Rydberg blockade on a 13-site patch of the triangular lattice, at detuning Δ = 1.5

13 atoms sit on a triangular grid of spacing 1 (dots are empty):
 1   2   3   4   5
   .   6   7   8
 9  10  11  12  13
A radius of 1.3 blockades 22 pairs: 1–2, 2–3, 2–6, 3–4, 3–6, 3–7, 4–5, 4–7, 4–8, 5–8, 6–7, 6–10, 6–11, 7–8, 7–11, 7–12, 8–12, 8–13, 9–10, 10–11, 11–12, 12–13. No such pair may be doubly excited. In units of half the Rabi frequency, H = −Σ σˣᵢ − Δk on the allowed configurations, where k counts excited atoms and Δ = 1.5. Bound the lowest energy E₀.

Bounds, including those on Hψ/ψ, ⟨k⟩ and the cliques' levels, are rounded outwards (lower ones down, upper ones up). Widths come from the printed bounds.

Keeping the blockade only inside the cliques {1,2}, {3,4,7}, {5}, {6,10,11}, {8,12,13}, {9} enlarges the space, which can only lower the energy. Each clique is then a superatom whose drive grows as √size, with lowest level −(1.5 + √(2.25 + 4×3))/2 > −2.638, −(1.5 + √(2.25 + 4×2))/2 > −2.351 and −(1.5 + √(2.25 + 4×1))/2 = −2, so E₀ ≥ −3×2.638 − 2.351 − 2×2 = −14.265.

Off-diagonal elements are ≤ 0, so E₀ ≥ min Hψ/ψ for any ψ > 0 (Barta). The N(k) configurations with k excitations leave at most F(k) atoms free to be excited. Take ψ = 1.08ᵏ. Then Hψ/ψ (last column) is lowest for an excited set that leaves the most free:
k | N | such a set | its free atoms | F | −k/1.08 − 1.5k − 1.08F ≥
0 | 1 | {} | {1…13} | 13 | −14.04
1 | 13 | {1} | {3…13} | 11 | −14.31
2 | 56 | {1,9} | {3…8,11,12,13} | 9 | −14.58
3 | 101 | {1,5,9} | {3,6,7,11,12,13} | 6 | −13.76
4 | 77 | {1,5,9,13} | {3,6,7,11} | 4 | −14.03
5 | 21 | {1,3,5,9,11} | {13} | 1 | −13.21
6 | 1 | {1,3,5,9,11,13} | {} | 0 | −14.56
So this ψ gives E₀ ≥ −14.58. From above, ψ = 1.4ᵏ weights the rows by N×1.96ᵏ ≈ 1, 25.5, 215, 760, 1136, 607, 56.7. The unrounded weights give ⟨k⟩ ≥ 3.803, so E₀ ≤ −(1.5 + 2/1.4)⟨k⟩ ≤ −11.13.

Now let ψ be any function of k. Barta gives E₀ ≥ −13.8 if every ratio r(k) = ψ(k+1)/ψ(k) has F(k)r(k) ≤ 13.8 − 1.5k − k/r(k−1). Rounding each down:
  r(0) = 13.8/13 → 1.0615
  r(1) = (13.8 − 1.5 − 1/1.0615)/11 → 1.0325
  r(2) = (13.8 − 3 − 2/1.0325)/9 → 0.9847
  r(3) = (13.8 − 4.5 − 3/0.9847)/6 → 1.0422
  r(4) = (13.8 − 6 − 4/1.0422)/4 → 0.9904
  r(5) = (13.8 − 7.5 − 5/0.9904)/1 → 1.2515
and finally 13.8 − 9 − 6/1.2515 ≈ 0.0058 ≥ 0. This is a tridiagonal eigenproblem with squared off-diagonals (k+1)F(k) = 13, 22, 27, 24, 20, 6. Rayleigh's upper bound replaces F(k) by its mean (k+1)N(k+1)/N(k), giving 13, 2²×56/13 ≈ 17.2, 3²×101/56 ≈ 16.2, 4²×77/101 ≈ 12.2, 5²×21/77 ≈ 6.82, 6²×1/21 ≈ 1.71.

Or each excited atom brings its own factor:
atoms | neighbours | factor | true occupation ≈
1, 9 | 1: {2} | 1.51 | 0.77
5, 13 | 5: {4,8} | 1.47 | 0.75
2, 10 | 2: {1,3,6} | 0.7 | 0.02
3, 11 | 3: {2,4,6,7} | 1.34 | 0.68
4, 12 | 4: {3,5,7,8} | 0.69 | 0.02
6 | 6: {2,3,7,10,11} | 0.69 | 0.02
8 | 8: {4,5,7,12,13} | 0.35 | 0.01
7 | 7: {3,4,6,8,11,12} | 0.7 | 0.02
Of the 270 configurations, none is worse than the first of these three:
  {1,3,5,9,11,13} excited, none free: −9 − 2/1.51 − 2/1.34 − 2/1.47 ≥ −13.178
  {1,3,8,9,11} excited, none free: −7.5 − 2/1.51 − 2/1.34 − 1/0.35 ≥ −13.175
  {1,4,6,9,12} excited, none free: −7.5 − 2/1.51 − 3/0.69 ≥ −13.173
So E₀ ≥ −13.178, against −14.58 with one factor.

Barta's and Rayleigh's bounds, each optimized separately, with parameters counted after symmetry and widths relative to the 3.1601 that driving provably gains below −9:
  ψ(k), from the two tridiagonal eigenvalues (6 parameters): [−13.7994, −11.2405], 81%
  a factor per excited atom (8 parameters): [−13.1681, −12.1430], 32%
  × a function of k (13 parameters): [−12.6254, −12.1476], 15%
  × a factor per free atom (19 parameters): [−12.2507, −12.1586], 2.9%
  × pair factors at distance 2 in the blockade graph (32 parameters): [−12.2050, −12.1594], 1.4%
  eigenvector (all 270 configurations): [−12.1602, −12.1601]

Elsewhere ψ(k) gives [−2.92, −2.67] at Δ = −4, [−8.69, −6.86] at Δ = 0, [−15.90, −13.40] at Δ = 2 and [−120.31, −120.08] at Δ = 20. For large Δ the ends approach −6Δ − 6/Δ and −6Δ − 1.71/Δ.